Is there a bond in the 2pπ state of OHe⁹⁺?

An electron in ℝ³ has H = −½Δ − 8/r_A − 2/r_B in atomic units, with A and B fixed R apart. In ξ = (r_A+r_B)/R and η = (r_B−r_A)/R, the level that becomes 2p in the united atom, 2pπ, has axial angular momentum m = 1, no node in ξ and no node in η. With its energy E(R), does W = E + 16/R have a well, or dip under its limit at infinite R?

Bounds are rounded outwards (lower ones down, upper ones up), with R²E rounded down, distances after "good to" up and chords' coefficients to the nearest. The percentage and the limit on t come from the printed numbers, and are rounded down.

At large R, 2pπ becomes A's n = 2 parabolic state with n₁ = 0, n₂ = 0, at −8. There W ≈ −8 + 14/R + 3/(16R³) (uncertified), which repels at long range through the charges 2 and 7 of the fragments.

With E = −2p²/R², 2r_Ar_B(H−E) is the sum of X = −∂(ξ²−1)∂ + 1/(ξ²−1) + p²(ξ²−1) − 10Rξ on ξ > 1 and Y = −∂(1−η²)∂ + 1/(1−η²) + p²(1−η²) − 6Rη on |η| < 1. X's lowest eigenvalue α and Y's lowest β grow with p and cancel at the level, so 2pπ lies above a trial energy exactly when α + β > 0 there. On Laguerre and Legendre series, X and Y are diagonal plus a sum of squares. Dropping the squares beyond a cut gives exact floors under α and β, and zeroing the coefficients beyond it gives ceilings. At R = 13.3, cuts at N Laguerre and L Legendre terms give:
N | L | W ≥ | W ≤ | above −8?
2 | 8 | −17.28 | −5.36 | undecided
2 | 10 | −12.32 | −6.25 | undecided
2 | 12 | −8.61 | −6.72 | undecided
2 | 14 | −7.24 | −6.89 | yes
2 | 16 | −6.99 | −6.93 | yes
2 | 18 | −6.96 | −6.94 | yes

By the virial theorem the product RE falls as R grows, with slope −⟨−½Δ⟩. So a floor under E at R keeps W ≥ −8 inwards as far as (RE + 16)/(−8). From R = 15:
E(15) ≥ −8.14, so RW ≥ 15×(−8.14) + 16 = −106.1, good to 13.3.
E(13.3) ≥ −8.16, so RW ≥ 13.3×(−8.16) + 16 = −92.528, good to 11.6.
E(11.6) ≥ −8.18, so RW ≥ 11.6×(−8.18) + 16 = −78.888, good to 9.9.
E(9.9) ≥ −8.21, so RW ≥ 9.9×(−8.21) + 16 = −65.279, good to 8.2.
E(8.2) ≥ −8.25, so RW ≥ 8.2×(−8.25) + 16 = −51.65, good to 6.5.
E(6.5) ≥ −8.31, so RW ≥ 6.5×(−8.31) + 16 = −38.015, good to 4.8.
E(4.8) ≥ −8.42, so RW ≥ 4.8×(−8.42) + 16 = −24.416, good to 3.1.
E(3.1) ≥ −8.64, so RW ≥ 3.1×(−8.64) + 16 = −10.784, good to 1.4.
E(1.4) ≥ −9.38, so RW ≥ 1.4×(−9.38) + 16 = 2.868, which isn't negative.
These 9 steps (40 ms) prove W ≥ −8 for all R ≤ 15. They exclude neither a well above −8 nor one beyond 15. The 14/R alone would allow steps of 14/8 ≈ 1.75; the first is 1.7, and the shortest but the last 1.7.

As the lowest level of its symmetry, 2pπ also has a concave R²E, since in lengths scaled by R it is the minimum of expectation values that are linear in R. So its chords are floors, and 5 of them (with coefficients shown rounded) do the same work:
0 to 1: R²E from 0 to −9.86, so W ≥ 6.14/R ≥ 6.140
1 to 2: R²E from −9.86 to −35.93, so W ≥ 16.21/R² − 10.07/R ≥ −0.983
2 to 5: R²E from −35.93 to −209.97, so W ≥ 80.0967/R² − 42.0133/R ≥ −5.510
5 to 10: R²E from −209.97 to −819.99, so W ≥ 400.05/R² − 106.004/R ≥ −7.023
10 to 15: R²E from −819.99 to −1829.99, so W ≥ 1200.01/R² − 186/R ≥ −7.208

At R = 13.3, E ≤ −8.150 lies at least 0.15 under −8, which is at least 12.4% of the repulsion 16/13.3. Multiplying both charges by t and dividing R by t multiplies E by t² and the repulsion by t³, so 2pπ would dip under its limit for t < 0.124.